Weighted clusters for the spin-1/2 ring-exchange model on the staggered dimer square lattice, J = (0.6, 0.2, 1), K = 0.2

Spins 1/2 sit on the infinite staggered dimer square lattice. Its 2D cell has two sites (A1, A2), and A2(−1,1) is A2 shifted by (−1,1) cells. Each cell's four bonds form three symmetry classes:
class 1, J₁ = 0.6: A1–A2 (making dimers)
class 2, J₂ = 0.2: A1–A2(−1,1) (making dimers)
class 3, J₃ = 1: A1–A2(−1,0), A1–A2(0,1) (making chains)
H = Σ J Sᵢ·Sⱼ + K Σ R counts each bond once, with K = 0.2 and ħ = 1. Each cell has a term R on the rings A1–A2(−1,1)–A1(0,1)–A2(0,1) and A1–A2–A1(1,0)–A2(0,1). It is the cyclic permutation of the four spins plus its inverse. Bound the ground-state energy per site, e.

Bounds are rounded outwards (lower ones down, upper ones up). Unless stated otherwise, gaps and percentages come from the printed numbers.

Let c₁, c₂, c₃ be the means of ⟨S·S⟩ over each class and r that of ⟨R⟩ over the rings. Then e = 0.3 c₁ + 0.1 c₂ + c₃ + 0.2 r. One bond has S·S = −3/4, 1/4 at total spin 0, 1, with levels −0.45, 0.15 in class 1; −0.15, 0.05 in class 2; −0.75, 0.25 in class 3. R lies between −2 and 2. Term by term, e ≥ −(1/2) × 0.45 − (1/2) × 0.15 − 0.75 − 0.4 = −1.4500.

Any state bounds e from above. These repeat a unit along the given cell vectors, perhaps with commuting or disjoint gates on top, so that interval arithmetic can evaluate them on the infinite lattice.
optimized unit | repeated by | e ≤
two unentangled spins | (1,0) (0,1) | −0.35 + 10⁻⁶
one 12-site cluster | (2,0) (0,3) | −0.4917
one 16-site cluster joined by four 4-site gates | (2,−2) (1,3) | −0.5035

For Anderson's cluster bound, spread one cell's total couplings, 0.6 for c₁, 0.2 for c₂, 2 for c₃ and 0.4 for r, over the matching terms in a cluster, to make an operator W. Averaged over its symmetry copies, ⟨W⟩ = 2e in the ground state, so e ≥ λ/2 for its lowest eigenvalue λ. The weights can be tuned, and other terms added with weights that cancel over equivalent places, since neither changes that average. These are six of 44 clusters tried with tuned weights, each the best trade-off of bound and simplicity in its size range, except IV, picked as a weaker contrast:
I, a class-3 bond with four of its six neighbours: A1, A2(−1,0), A1(0,−1), A2(−1,1), A2, A1(−1,0)
II, a square with four of its eight neighbours: A1, A2, A1(1,0), A2(0,1), A1(0,−1), A2(−1,0), A1(1,1), A2(1,1)
III, A1 with its four neighbours and six further sites: A1, A2(−1,1), A2, A2(−1,0), A2(0,1), A1(−1,0), A1(0,1), A1(1,0), A1(0,−1), A1(1,1), A1(−1,−1)
IV, a class-1 bond with its six neighbours and four further sites: A1, A2, A1(1,−1), A2(−1,1), A1(1,0), A1(0,−1), A2(−1,0), A2(0,1), A1(−1,0), A1(0,1), A2(1,0), A2(0,−1)
V, A1 with its four neighbours and eight further sites: A1, A2(−1,1), A2, A2(−1,0), A2(0,1), A1(−1,0), A1(0,1), A1(1,0), A1(0,−1), A1(1,1), A1(−1,−1), A2(1,1), A2(−1,−1)
VI, a class-1 bond with its six neighbours and eight further sites: A1, A2, A1(1,−1), A2(−1,1), A1(1,0), A1(0,−1), A2(−1,0), A2(0,1), A1(−1,0), A1(0,1), A2(1,0), A2(0,−1), A1(1,1), A1(−1,−1), A2(1,1), A2(−1,−1)

The table has certified lower bounds on e, with the number of free weights in brackets. The gap is from a row's best bound to the best trial state's energy, relative to 0.5535, that state's depth below the infinite-temperature energy 0.05.
cluster | sites | bonds by class | equal weights | tuned weights | added pair terms | added four-site terms | gap | seconds
I | 6 | 2+2+3 | −0.7628 | −0.7002 (1) | −0.6998 (2) | none free | 35% | <0.1
II | 8 | 2+2+6 | −0.6886 | −0.6493 (6) | −0.6360 (9) | −0.6350 (29) | 24% | 0.2
III | 11 | 3+3+8 | −0.6354 | −0.5844 (6) | −0.5762 (18) | −0.5624 (148) | 11% | 10
IV | 12 | 5+4+8 | −0.6255 | −0.5917 (4) | −0.5872 (8) | −0.5784 (34) | 14% | 1
V | 13 | 5+3+10 | −0.6104 | −0.5734 (9) | −0.5690 (29) | not run | 12% | 3
VI | 16 | 7+4+12 | −0.6038 | −0.5618 (7) | −0.5585 (19) | not run | 9.9% | 24
On VI, tuned weights close 42% of the gap from −0.6038 and added pair terms 3.3%. The 11 sites of III beat the 12 of IV by 0.016.

Number the sites of VI from 1 to 16. Each row's terms share its weight evenly.
for | terms | equal weight | mean in a ground state of that W | tuned weight
c₁ | 1–2 | 3/35 | −0.107 | 0.32
c₁ | 5–11, 6–12, 7–9, 8–10 | 12/35 | −0.176 | 0.24
c₁ | 13–15, 14–16 | 6/35 | −0.346 | 0.04
c₂ | 1–4, 2–3 | 0.1 | −0.051 | 0.08
c₂ | 5–8, 6–7 | 0.1 | −0.050 | 0.12
c₃ | 1–7, 1–8, 2–5, 2–6 | 2/3 | −0.302 | 1.44
c₃ | 3–11, 3–12, 4–9, 4–10 | 2/3 | −0.443 | 0.13
c₃ | 5–15, 6–16, 7–14, 8–13 | 2/3 | −0.337 | 0.43
r | 1–2–5–8, 6–7–1–2 | 0.1 | −0.712 | 0.15
r | 1–4–10–8, 3–2–5–11, 6–12–3–2, 9–7–1–4 | 0.2 | −0.858 | 0.17
r | 5–8–13–15, 14–16–6–7 | 0.1 | −1.042 | 0.08
Equal weights let c₃ be −0.443 on 3–11 but −0.302 on the equivalent 1–7. Tuning gives these two terms the weights 0.033 and 0.36, and both means become −0.354 in a mixture of the tuned W's lowest states. For total Sᶻ = 0, 1, 2, 3, 4, W's lowest levels are −1.1236, −1.1187, −1.1044, −1.0826, −1.0480, and no other sector goes below the least of them. With these rounded weights, interval Cholesky factorization proves W ≥ −1.1236, so e ≥ −0.5618.

That optimum still tells apart operators that the lattice makes equivalent. Added terms equalize the sets (a), (b) and (c) in turn, each the best of up to four tried, using seven of the twelve further free weights.
set | added terms | mean just before its turn | weight
(a) | S·S on 1–5, 1–6, 2–7, 2–8 | 0.117 | 0.14
(a) | S·S on 1–9, 1–10, 2–11, 2–12 | 0.109 | −0.17
(a) | S·S on 3–5, 3–6, 4–7, 4–8 | 0.118 | 0.06
(a) | S·S on 5–13, 6–14, 7–16, 8–15 | 0.107 | −0.05
(a) | S·S on 9–14, 10–13, 11–15, 12–16 | 0.180 | 0.02
(b) | S·S on 1–15, 1–16, 2–13, 2–14 | −0.138 | 0.14
(b) | S·S on 5–12, 6–11, 7–10, 8–9 | −0.160 | −0.14
(c) | S·S on 1–13, 1–14, 2–15, 2–16 | 0.080 | 0.16
(c) | S·S on 5–6, 7–8 | 0.064 | −0.16
(c) | S·S on 9–10, 11–12 | 0.073 | 0
The eleven earlier weights are now 0.38, 0.18, 0.04, 0.14, 0.06, 1.47, 0.17, 0.36, 0.16, 0.18, 0.06. With this rounding, W ≥ −1.1179, so e ≥ −0.5590, a gain of 0.0028. With unrounded weights, the three steps bring 52%, 24% and 24% of the gain. The table's −0.5585 comes from a separate certificate, with all 19 free weights tuned to seven decimals.

The best lower bound is the table's entry for VI with added pair terms, whose certificate isn't printed. So −0.5585 ≤ e ≤ −0.5035, which is 0.1535 to 0.2085 below the unentangled state's −0.35. Diagonalizing 20 sites with periods (3,−1) (1,3) gives an uncertified −0.5355.
uncertified mean | optimum of cluster VI | best trial state | difference × coefficient in e
c₁ | −0.1890 | −0.1001 | 0.0267
c₂ | −0.0807 | −0.0317 | 0.0049
c₃ | −0.3527 | −0.3616 | −0.0089
r | −0.7049 | −0.5437 | 0.0322
The last column adds up to 0.0549, which differs from cluster VI's gap of 0.0550 owing to rounding.

Retuning cluster V, without added terms, at other values of K gives these bounds, beside its uncertified means:
K | e ≥ | c₁ | c₂ | c₃ | r
−0.4 | −0.8157 | −0.25 | −0.25 | −0.35 | 0.91
−0.2 | −0.6471 | −0.28 | −0.25 | −0.39 | 0.75
0 | −0.5319 | −0.28 | −0.21 | −0.43 | 0.32
0.4 | −0.7852 | −0.22 | −0.04 | −0.24 | −1.19
0.6 | −1.0339 | −0.22 | −0.05 | −0.20 | −1.28
1 | −1.5550 | −0.22 | −0.06 | −0.16 | −1.32
Used as a trial state at another K, the original ground state has energy e + (r)(K − 0.2), which can't be below that row's bound. Since e ≤ −0.5035, K = 1 gives r ≥ (−1.5550 + 0.5035)/0.8 ≥ −1.315 and K = 0 gives r ≤ (−0.5319 + 0.5035)/(−0.2) ≤ 0.142.